Stability against breakup of a negative biexciton with hole masses 2 and 1 and electron masses 1.5, 1.5 and 1 in a plane

Five point charges move in a continuous plane, with H = Σ pᵢ²/2mᵢ + Σᵢ<ⱼ qᵢqⱼ/rᵢⱼ and ħ = 1. Particles 1 to 5 have charges +1, −1, −1, +1, −1 and masses 2, 1.5, 1.5, 1, 1. E is the bottom of the spectrum, at zero total momentum, with identical particles symmetric in space. Labels such as 12 name groups of particles. Is there a bound state, and by how much?

All bounds are rounded outwards (lower ones down, upper ones up). Percentages come from the printed numbers and, except the first trial function's, are rounded down.

By the HVZ theorem the continuum starts at the lowest breakup into two fragments. A trial energy proves binding only against lower bounds on those. A fragment with no attraction counts as 0, and a pair with attraction −g/r and ν = 1/mᵢ + 1/mⱼ has −2g²/ν. Triples are bounded below by a verified local energy (Barta) or by their pairs, and quadruples by a splitting into triples. Upper bounds come from Gaussians or from their own breakups. Rounded outwards:
12, 13: g = 1, ν = 7/6, energy [−1.7143, −1.7142]
15: g = 1, ν = 1.5, energy [−1.3334, −1.3333]
24, 34: g = 1, ν = 5/3, energy −1.2
45: g = 1, ν = 2, energy −1
123: [−1.9315, −1.9159], at least 11% below its pair 12
124, 134: [−1.7476, −1.7376], at least 1.3% below its pair 12
125, 135: [−1.7717, −1.7596], at least 2.6% below its pair 12
145: [−1.3772, −1.3697], at least 2.7% below its pair 15
234: [−1.3664, −1.3562], at least 13% below its pair 24
245, 345: [−1.2688, −1.2592], at least 4.9% below its pair 24
1234: [−3.7333, −3.1952]
1235: [−2.3861, −1.9159]
1245, 1345: [−3.4643, −2.8868]
2345: [−1.7092, −1.3562]

The breakups, up to symmetry, are:
fragments | their charges | energy
1234 + 5 | 0, −1 | [−3.7333, −3.1952]
245 + 13 | −1, 0 | [−2.9831, −2.9734]
125 + 34 | −1, 0 | [−2.9717, −2.9596]
123 + 45 | −1, 0 | [−2.9315, −2.9159]
1245 + 3 | 0, −1 | [−3.4643, −2.8868]
234 + 15 | −1, 0 | [−2.6998, −2.6895]
1235 + 4 | −2, +1 | [−2.3861, −1.9159]
124 + 35 | +1, −2 | [−1.7476, −1.7376]
145 + 23 | +1, −2 | [−1.3772, −1.3697]
2345 + 1 | −2, +1 | [−1.7092, −1.3562]
235 + 14 | −3, +2 | 0
The threshold is in [−3.7333, −3.1952].

A first trial function is exp(−Σ aᵢⱼrᵢⱼ²), with a₁₂ = a₁₃ = 0.52, a₁₅ = 0.0047, a₂₄ = a₃₄ = 0.23, a₄₅ = 0.0026 and the rest zero. Its kinetic energy is Σaν ≈ (2 × 0.52 × 7/6 + 0.0047 × 1.5 + 2 × 0.23 × 5/3 + 0.0026 × 2) ≈ 1.99. Each ⟨1/r⟩ is √(2π/Ω), where Ω is the pair's resistance in a network of conductances aᵢⱼ: Ω₁₂ = Ω₁₃ = 1.627, Ω₁₄ = 3.119, Ω₁₅ = 137.4, Ω₂₃ = 2.667, Ω₂₄ = Ω₃₄ = 2.833, Ω₂₅ = Ω₃₅ = 138.3, Ω₄₅ = 138.3. The potential energy is −2 × 1.965 + 1.419 − 0.2138 + 1.535 − 2 × 1.489 + 2 × 0.2131 − 0.2131 ≈ −3.95. The total, about −1.96, is 47% short of −3.7333.

Sums of such Gaussians, symmetrized and with every aᵢⱼ locally optimized as a random search adds terms, under a growing cap on their widths, give in ball arithmetic the upper bounds U. Margins are relative, and rounded down.
Gaussians | U | margin below −3.7333 | below −3.1952 (no proof) | seconds
1 | −2.35 | −37.1% | −26.5% | 0.2
4 | −2.94 | −21.3% | −7.99% | 0.4
12 | −3.20 | −14.3% | 0.150% | 1.2
35 | −3.3349 | −10.7% | 4.37% | 2.6
100 | −3.3743 | −9.62% | 5.60% | 7.7
300 | −3.3820 | −9.41% | 5.84% | 38

The best U is 0.19 below the fragments' own upper bound, but two upper bounds prove nothing. Binding stays unproved until 1234 + 5 and 1245 + 3 can be shown to lie above −3.3820. A separate splitting of H into triples gives E ≥ −5.003, so the binding energy is at most 1.81.

In the last trial state (⟨1/r⟩ is rounded so as to raise the energy, and ⟨r⟩ is uncertified):
pairs | qᵢqⱼ | ⟨1/r⟩ | ⟨r⟩ | ⟨r⟩ of the pair alone
12, 13 | −1 | 2.3158 | 0.962 | 0.583
14 | +1 | 1.2225 | 1.27 | –
15 | −1 | 1.4009 | 1.53 | 0.750
23 | +1 | 1.1353 | 1.36 | –
24, 34 | −1 | 1.7464 | 1.16 | 0.833
25, 35 | +1 | 0.87864 | 1.79 | –
45 | −1 | 1.3534 | 1.53 | 1.00